Two-sided bounds on the three lowest P° levels of charges −1/2, −1, +4 with masses 6, 1, ∞

Particles 1, 2 and 3 have charges −1/2, −1, +4 and masses 6, 1, ∞, and move in continuous space. With ħ = 1,
H = p₁²/12 + p₂²/2 − 2/r₁ − 4/r₂ + 0.5/r₁₂,
where r₁ and r₂ are measured from particle 3.
The P° sector has L = 1 and odd parity. Its continuum starts at E∞ = −12, the 1s energy of the pair (1, 3). Enclose its lowest levels E₁ ≤ E₂ ≤ E₃, relative to the binding energies Bₖ = E∞ − Eₖ.

Bounds and the final ranges are rounded outwards (lower ends down, upper ends up). Gaps, shortfalls and percentages come from the printed numbers, unless stated otherwise.

Dropping the repulsion. Removing the positive term 0.5/r₁₂ lowers every level and leaves the hydrogenic energies −12/n₁² − 8/n₂², of which those with both particles above 1s lie in the continuum. So E₁ ≥ −14.000 (1s2p), E₂ ≥ −12.889 (1s3p), E₃ ≥ −12.500 (1s4p) and E₄ ≥ −12.320 (1s5p). Particle 1's orbital is named first. The radial functions begin 1s ∝ exp(−12r₁), 2p ∝ r₂ exp(−2r₂), 3p ∝ r₂(1 − (2/3)r₂) exp(−(4/3)r₂), 4p ∝ r₂(1 − r₂ + 0.2r₂²) exp(−r₂) and 5p ∝ r₂(1 − 1.2r₂ + 0.384r₂² − 0.0341r₂³) exp(−0.8r₂).

Bazley's projection. Part of the repulsion can be put back: summed over the lowest j of these states, Cauchy–Schwarz gives 1/r₁₂ ≥ Σ |m⟩(D⁻¹)ₘₙ⟨n| with Dₘₙ = ⟨m|r₁₂|n⟩. For 1s2p, 1s3p, 1s4p and 1s5p,
D ≈ [1.26, −0.441, −0.184, −0.111; −0.441, 3.13, −0.939, −0.384; −0.184, −0.939, 5.75, −1.59; −0.111, −0.384, −1.59, 9.13],
0.5D⁻¹ ≈ [0.427, 0.0704, 0.0288, 0.0132; 0.0704, 0.182, 0.0361, 0.0148; 0.0288, 0.0361, 0.0991, 0.0191; 0.0132, 0.0148, 0.0191, 0.0589],
whose diagonal keeps 86%, 82%, 79% and 74% of their mean repulsions 0.499, 0.222, 0.125 and 0.0800. Adding such a matrix, unrounded, to the j energies and diagonalizing gives the bounds below, for some of the j tried. States left out keep their energies, and are named in brackets where they set a bound.
j | up to | E₁ ≥ | E₂ ≥ | E₃ ≥ | E₄ ≥
1 | 1s2p | −13.603 | −12.889 (1s3p) | −12.500 (1s4p) | −12.320 (1s5p)
2 | 1s3p | −13.586 | −12.717 | −12.500 (1s4p) | −12.320 (1s5p)
3 | 1s4p | −13.581 | −12.709 | −12.404 | −12.320 (1s5p)
4 | 1s5p | −13.579 | −12.706 | −12.399 | −12.258
5 | 1s6p | −13.578 | −12.705 | −12.398 | −12.255
14 | 1s15p | −13.575 | −12.703 | −12.396 | −12.253

Temple and Lehmann. Take the bound on E₄ as ρ = −12.253. No level lies between E₃ and ρ, so (H − E₃)(H + 12.253) ≥ 0. Any ψ with ⟨H⟩ < −12.253 and variance σ² then gives E₃ ≥ ⟨H⟩ − σ²/(−12.253 − ⟨H⟩). Temple's bound uses the third Rayleigh–Ritz function, and Lehmann's the function that maximizes the right-hand side, among
ψ = [w₂P(Ω) + w₁P(Ω − 2)] exp(−12r₁ − 0.88r₂) + [w₂P(Ω − 2) + w₁P(Ω − 3)] exp(−12r₁ − 3.2r₂) + [w₂P(Ω − 1) + w₁P(Ω − 2)] exp(−14r₁ − 14r₂),
where wⱼ = xⱼ + iyⱼ, and each P(n) is any polynomial of degree n in r₁, r₂, r₁₂ (absent for n < 0). For φ = w₂ exp(−12r₁ − 0.88r₂), with θᵢ the angle at particle i,
Hφ/φ ≈ −12.3872 − 2.24/r₂ + 0.5/r₁₂,
[H, r₁₂]φ/φ ≈ −13/(6r₁₂) + 2 cos θ₁ + 0.88 cos θ₂ + w₁/(w₂r₁₂),
so a factor 1 + (3/7)r₁₂ cancels φ's pole at r₁₂ = 0. The table gives the Ritz upper bound, that function's variance, the two lower bounds, and the gap from Lehmann to Ritz.
Ω | terms | Ritz | σ² | Temple | Lehmann | gap/B₃ | seconds
1 | 5 | −0.87 | 49.1 | – | – | – | 0.01
2 | 17 | −12.3828 | 0.00206 | −12.399 | −12.3911 | 0.022 | 0.04
3 | 43 | −12.3829 | 7.45e-4 | −12.3887 | −12.3849 | 0.0052 | 0.1
4 | 89 | −12.38293 | 7.16e-5 | −12.38349 | −12.38309 | 4.2e-4 | 0.3
5 | 161 | −12.3829382 | 8.44e-6 | −12.383004 | −12.382954 | 4.1e-5 | 1
6 | 265 | −12.3829383 | 9.15e-7 | −12.3829454 | −12.3829403 | 5.2e-6 | 3
Up to Ω = 1 the Ritz value exceeds −12.253, so no lower bound is given. Interval arithmetic certifies −12.3829403 ≤ E₃ ≤ −12.3829383, and the upper bound gives the scale B₃ ≈ 0.3829.

A certificate of 10 terms:
ψ = (1 − 0.863r₂ + 0.143r₂² + 0.00368r₂²r₁₂ − 0.00182r₂r₁₂²) w₂ exp(−12r₁ − 0.88r₂) + (0.00365) w₁ exp(−12r₁ − 0.88r₂) + (−0.157r₂ + 0.176r₁₂) w₂ exp(−12r₁ − 3.2r₂) + (−0.0378) w₁ exp(−12r₁ − 3.2r₂) + (1.7r₂r₁₂) w₂ exp(−14r₁ − 14r₂)
has ⟨H⟩ ≈ −12.38297 and σ² ≈ 4.61e-4. Subtracting 4.61e-4/0.12997 gives E₃ ≥ −12.3866, which is 0.0096 B₃ short of the upper bound. Refitting without each term in turn, with unrounded coefficients, multiplies the shortfall by 25, 17, 6.2, 1.1, 1.1, 1.1, 1.2, 2.2, 1.1, 1.1.

Lehmann's bound on E₃ at Ω = 4, with other proved values of ρ, each rounded down, and its shortfall from the upper bound −12.3829383:
level that ρ bounds, and how | ρ | E₃ ≥ | shortfall/B₃
E₄, no repulsion | −12.32 | −12.38325 | 8.1e-4
E₄, as above | −12.253 | −12.38309 | 4.0e-4
Lehmann's method can also skip a level. Bazley gives E₅ ≥ −12.176, and if (H − E)(H + 12.176) is negative on a two-dimensional space, then two levels lie in between, so E₃ > E. At Ω = 4 that gives E₃ ≥ −12.38303, and cuts the shortfall from 4.0e-4 to 2.4e-4 B₃.
Taking E∞ for ρ, as if no level lay between, would return −12.25, which exceeds the upper bound and is false.

Level 2. The lower bound on E₃, rounded down, now serves as ρ = −12.383, with
ψ = [w₂P(Ω) + w₁P(Ω − 2)] exp(−12r₁ − 1.5r₂) + [w₂P(Ω − 1) + w₁P(Ω − 2)] exp(−14r₁ − 14r₂). Its first term has Hφ/φ ≈ −13.125 − 1/r₂ + 0.5/r₁₂.
Ω | terms | Ritz | σ² | Temple | Lehmann | gap/B₂ | seconds
1 | 5 | −12.57 | 0.342 | −14.4 | −13.53 | 1.4 | 0.01
2 | 16 | −12.672 | 0.0635 | −12.90 | −12.698 | 0.038 | 0.04
3 | 38 | −12.68029 | 0.0130 | −12.725 | −12.6834 | 0.0046 | 0.08
4 | 75 | −12.68080 | 0.00210 | −12.6879 | −12.68152 | 0.0011 | 0.3
5 | 131 | −12.68083 | 4.89e-4 | −12.6825 | −12.68100 | 2.5e-4 | 0.7
6 | 210 | −12.680835 | 7.95e-5 | −12.68111 | −12.680864 | 4.3e-5 | 2
At Ω = 2, by the unrounded values, Lehmann gives up about 0.0042 in ⟨H⟩ to cut σ² from 0.0635 to 0.00843. So −12.680864 ≤ E₂ ≤ −12.680835, and the upper bound gives the scale B₂ ≈ 0.6808.

A certificate of 9 terms:
ψ = (1 − 0.38r₂ + 0.1r₁₂ − 0.052r₂² − 0.043r₁₂² − 0.055r₂³ + 0.0054r₁₂³) w₂ exp(−12r₁ − 1.5r₂) + (−5.9r₂² + 5.2r₂r₁₂) w₂ exp(−14r₁ − 14r₂)
has ⟨H⟩ ≈ −12.67925 and σ² ≈ 0.00181. Subtracting 0.00181/0.29625 gives E₂ ≥ −12.6854, which is 0.0067 B₂ short of the upper bound. Refitted without each term in turn, the shortfall grows by factors of 49, 4.8, 1.6, 1.1, 1.4, 3.7, 1.2, 1.2, 1.2.

Uncertified moments of three trial functions for E₂, where a cusp is the mean logarithmic slope of ψ at contact:
function | Ritz, Ω = 2 | Lehmann, Ω = 2 | Ritz, Ω = 6
⟨r₁⟩ | 0.1250 | 0.1250 | 0.1250
⟨r₂⟩ | 3.276 | 3.142 | 3.570
⟨r₁₂⟩ | 3.279 | 3.146 | 3.573
⟨1/r₁₂⟩ | 0.4187 | 0.4540 | 0.3884
cusp in r₁ (Kato's value: −12) | −12.00 | −12.00 | −12.00

Level 1. The lower bound on E₂, rounded down, now serves as ρ = −12.681, with
ψ = [w₂P(Ω) + w₁P(Ω − 2)] exp(−12r₁ − 3r₂) + [w₂P(Ω − 1) + w₁P(Ω − 2)] exp(−14r₁ − 14r₂). Its first term has Hφ/φ ≈ −16.5 + 2/r₂ + 0.5/r₁₂.
Ω | terms | Ritz | σ² | Temple | Lehmann | gap/B₁ | seconds
0 | 1 | −12.753 | 4.65 | −78 | −78 | 43 | 0.01
1 | 5 | −13.420 | 1.50 | −15.5 | −13.81 | 0.25 | 0.01
2 | 16 | −13.516 | 0.434 | −14.04 | −13.551 | 0.023 | 0.04
3 | 38 | −13.5301 | 0.0791 | −13.624 | −13.5336 | 0.0023 | 0.1
4 | 75 | −13.53187 | 0.0108 | −13.545 | −13.53217 | 2.0e-4 | 0.3
5 | 131 | −13.532041 | 0.00116 | −13.5335 | −13.532066 | 1.6e-5 | 0.9
6 | 210 | −13.5320559 | 1.06e-4 | −13.53219 | −13.5320580 | 1.4e-6 | 3
At Ω = 2, by the unrounded values, Lehmann gives up about 0.016 in ⟨H⟩ to cut σ² from 0.434 to 0.0412. So −13.5320580 ≤ E₁ ≤ −13.5320559, and the upper bound gives the scale B₁ ≈ 1.532.

A certificate of 8 terms:
ψ = (1 + 1.5r₂ + 0.19r₁₂ + 0.0047r₁r₁₂ + 0.91r₂³) w₂ exp(−12r₁ − 3r₂) + (−0.074 + 0.11r₁₂) w₁ exp(−12r₁ − 3r₂) + (0.1) w₂ exp(−14r₁ − 14r₂)
has ⟨H⟩ ≈ −13.52560 and σ² ≈ 0.00998. Subtracting 0.00998/0.8446 gives E₁ ≥ −13.5375, which is 0.0036 B₁ short of the upper bound. Refitted without each term in turn, the shortfall grows by factors of 100, 35, 2.3, 1.0, 53, 1.3, 1.3, 1.5.

What mattered for E₁. With the space at Ω = 4 restricted in one way at a time, the unrounded bounds lie this far from the unrounded Ritz value at Ω = 6, in units of B₁:
restriction | terms | Ritz above | Lehmann below
full space | 75 | 1.2e-4 | 7.1e-5
without exp(−14r₁ − 14r₂) | 45 | 3.0e-4 | 2.1e-4
no r₁₂ in P | 37 | 2.3e-4 | 0.0051
even powers of r₁₂ in P | 49 | 1.3e-4 | 0.0021
P linear in r₁₂ | 59 | 1.2e-4 | 2.3e-4
P quadratic in r₁₂ | 70 | 1.2e-4 | 7.6e-5
only the factor w₂ | 55 | 2.5e-4 | 0.0012
exact cusps for each factor and exponential | 46 | 1.8e-4 | 5.8e-4

Bazley's slack. At j = 14, with an eigenvector of about 0.996 1s2p − 0.084 1s3p − 0.025 1s4p − 0.013 1s5p + …, the bound E₁ ≥ −13.575 falls short of the best upper bound by 0.028 B₁. By the unrounded bounds, adding the single state 2s2p recovers 0.031% of the shortfall, 2p2s 0.44%, 2s3p 0.0013%, 2p3s 0.0099%, 2p3d 0.24% and 3s2p 0.0034%. These gains needn't add, and these states together recover 0.75%.

What follows. Far out, particle 2 feels −3.5/r, so B = 6.125/ν² defines an effective quantum number ν. The last 3 columns show how far each lower bound falls short of the best upper one, divided by that level's scale.
k | Bₖ | ν | no repulsion | Bazley | Lehmann
1 | 1.5320559 to 1.5320580 | 1.99947 to 1.99948 | 0.31 | 0.028 | 1.4e-6
2 | 0.680835 to 0.680864 | 2.99932 to 2.99939 | 0.31 | 0.033 | 4.3e-5
3 | 0.3829383 to 0.3829403 | 3.99933 to 3.99935 | 0.31 | 0.034 | 5.2e-6